Ground-state bootstrap of a triangle of quartic oscillators

On the whole of ℝ³, with ħ = 1, H = ½(p_x² + p_y² + p_z²) + V and
  V = 0.25(x⁴ + y⁴ + z⁴) + 0.25(x²y² + y²z²) + (x − z)².
Bound the ground energy E₀ on both sides.

Bounds, including derived ones, are rounded outwards (lower ones down, upper ones up). Widths and growth factors come from the printed numbers, and keep two significant digits.

Expanded, V = 0.25x⁴ + 0.25x²y² + 0.25y⁴ + 0.25y²z² + 0.25z⁴ + x² − 2xz + z². The ground state is invariant under y → −y, (x, z) → (−x, −z) and (x, z) → (z, x). The partial derivatives of V are
  V_x = x³ + 0.5xy² + 2x − 2z
  V_y = 0.5x²y + y³ + 0.5yz²
  V_z = 0.5y²z + z³ − 2x + 2z
Stationarity, ⟨[H, O]⟩ = 0, gives
  O = xp_x: ⟨p_x²⟩ = ⟨x⁴⟩ + 0.5⟨x²y²⟩ + 2⟨x²⟩ − 2⟨xz⟩
  O = yp_y: ⟨p_y²⟩ = 0.5⟨x²y²⟩ + ⟨y⁴⟩ + 0.5⟨y²z²⟩
So E₀ = ⟨ε⟩, with ε = 0.75x⁴ + 0.75x²y² + 0.75y⁴ + 0.75y²z² + 0.75z⁴ + 2x² − 4xz + 2z².

Every state has ⟨O†O⟩ ≥ 0, and the ground state also has ⟨O†[H, O]⟩ ≥ 0, as O cannot lower its energy. For O = ∂_x + W, with a polynomial W, these are ⟨P⟩ ≥ 0 and ⟨N⟩ ≥ 0, where
  P = xV_x + W² − W_x, N = ½V_xx − 2WV_x + 0.5|∇W|², and likewise in the other variables.

From below:
  O = ∂_x + 1.5x − 0.67z: P₁ = x⁴ + 0.5x²y² + 4.25x² − 4.01xz + 0.4489z² − 1.5
  O = ∂_y + 0.97y: P₂ = 0.5x²y² + y⁴ + 0.5y²z² + 0.9409y² − 0.97
  O = ∂_z − 0.67x + 1.5z: P₃ = 0.5y²z² + z⁴ + 0.4489x² − 4.01xz + 4.25z² − 1.5
  ε − 0.5P₁ − 0.5P₂ − 0.5P₃ = 0.25x⁴ + 0.25x²y² + 0.25y⁴ + 0.25y²z² + 0.25z⁴ − 0.34945x² + 0.01xz − 0.47045y² − 0.34945z² + 1.985
This equals 1.7 + vᵀGv, where the positive pivots of G's Gaussian elimination show that it is a sum of squares:
  v = (z², y², xz, x², 1), G = [0.25, 0.125, 0, −0.01, −0.174725; 0.125, 0.25, 0, 0.125, −0.235225; 0, 0, 0.02, 0, 0.005; −0.01, 0.125, 0, 0.25, −0.174725; −0.174725, −0.235225, 0.005, −0.174725, 0.285], pivots ≈ 0.25, 0.19, 0.020, 0.16, 0.0057
Hence E₀ ≥ 1.7.

From above:
  O = ∂_x + 2.1x: N₄ = −4.2x⁴ − 2.1x²y² − 6.9x² + 8.4xz + 0.25y² + 3.205
  O = ∂_y + 1.6y: N₅ = −1.6x²y² − 3.2y⁴ − 1.6y²z² + 0.25x² + 1.5y² + 0.25z² + 1.28
  O = ∂_z + 2.1z: N₆ = −2.1y²z² − 4.2z⁴ + 8.4xz + 0.25y² − 6.9z² + 3.205
  −ε − 0.24N₄ − 0.31N₅ − 0.24N₆ = 0.258x⁴ + 0.25x²y² + 0.242y⁴ + 0.25y²z² + 0.258z⁴ − 0.4215x² − 0.032xz − 0.585y² − 0.4215z² − 1.9352
This equals −2.37 + vᵀGv:
  v = (z², y², xz, x², 1), G = [0.258, 0.125, 0, −0.02, −0.21075; 0.125, 0.242, 0, 0.125, −0.2925; 0, 0, 0.04, 0, −0.016; −0.02, 0.125, 0, 0.258, −0.21075; −0.21075, −0.2925, −0.016, −0.21075, 0.4348], pivots ≈ 0.26, 0.18, 0.040, 0.16, 0.0095
Hence E₀ ≤ 2.37.

Give weight 1 to x, y and z and weight 2 to each momentum. Both conditions, for all O up to a total weight, and stationarity, for products of two such O, form a semidefinite program in the moments. Its least and greatest ⟨H⟩ bound E₀, and its duals are checked exactly. The width between the bounds is relative to the zero-point energy, E₀ − min V ≈ 1.94.

constraints | free moments | lower | upper | width | seconds
⟨V⟩ with position moments only | 9 | 0 | none | — | 0.03
weight 2, without ⟨O†[H, O]⟩ ≥ 0 | 9 | 1.71 | none | — | 0.05
weight 2 (13 operators) | 9 | 1.71 | 2.28 | 0.29 | 0.09
weight 3 (32 operators) | 22 | 1.9394 | 1.962 | 0.012 | 0.2
weight 4 (71 operators) | 43 | 1.9408337 | 1.94105 | 1.1×10⁻⁴ | 0.6
weight 5 (140 operators) | 81 | 1.94084103 | 1.94084126 | 1.2×10⁻⁷ | 2

Trial states give E₀ ≤ 2.05 (Hartree product) and E₀ ≤ 1.94084105 (24 oscillator states a variable). The bootstrap's upper bound passes the first at weight 3.

With constraints left out at weight 4, each bound's distance from the opposite end of the best interval, [1.94084103, 1.94084105], grows by the factor in brackets:

restriction | lower | upper
momenta appear in no product | 1.9360 (×660) | 2.20 (×1200)
no product of two momenta | 1.940788 (×7.2) | 1.94110 (×1.2)
⟨O†[H, O]⟩ ≥ 0 only to weight 3, stationarity kept | 1.9394 (×200) | 1.962 (×100)
⟨O†O⟩ only to weight 3 | 1.9397 (×160) | 1.9455 (×22)
no O of weight 4 acts on x or z | 1.94009 (×100) | 1.954 (×63)

The same constraints bound other means. The further columns are uncertified.

mean of | certified at weight 4 | a loose optimum at weight 2, without ⟨O†[H, O]⟩ ≥ 0 | Hartree product state
x² | [0.34323, 0.34342] | 0.4193 | 0.29
y² | [0.41493, 0.41566] | 0.52 | 0.42
x²y² | [0.13651, 0.13696] | 0.22 | 0.12
xz | [0.12332, 0.12352] | 0.19 | 0 within 10⁻⁴
x⁴ | [0.33304, 0.33328] | 0.1758 | 0.24
p_x² | [0.84129, 0.84139] | 0.75 | 0.87

The loose optimum has ⟨x⁴⟩/⟨x²⟩² = 1.00, as if |x| took a single value, while the true ratio is in [2.823, 2.830]. The covariance of x² and y² is in [−0.00624, −0.00545], so they are anticorrelated. O = x + z − 0.03x³ − 0.03x²z − 0.03xy² − 0.03xz² − 0.03y²z − 0.03z³ has zero mean, ⟨O[H, O]⟩ ≤ 0.8862 and ⟨O²⟩ ≥ 0.83, so E₁ − E₀ ≤ 1.068 (diagonalization gives 1.067).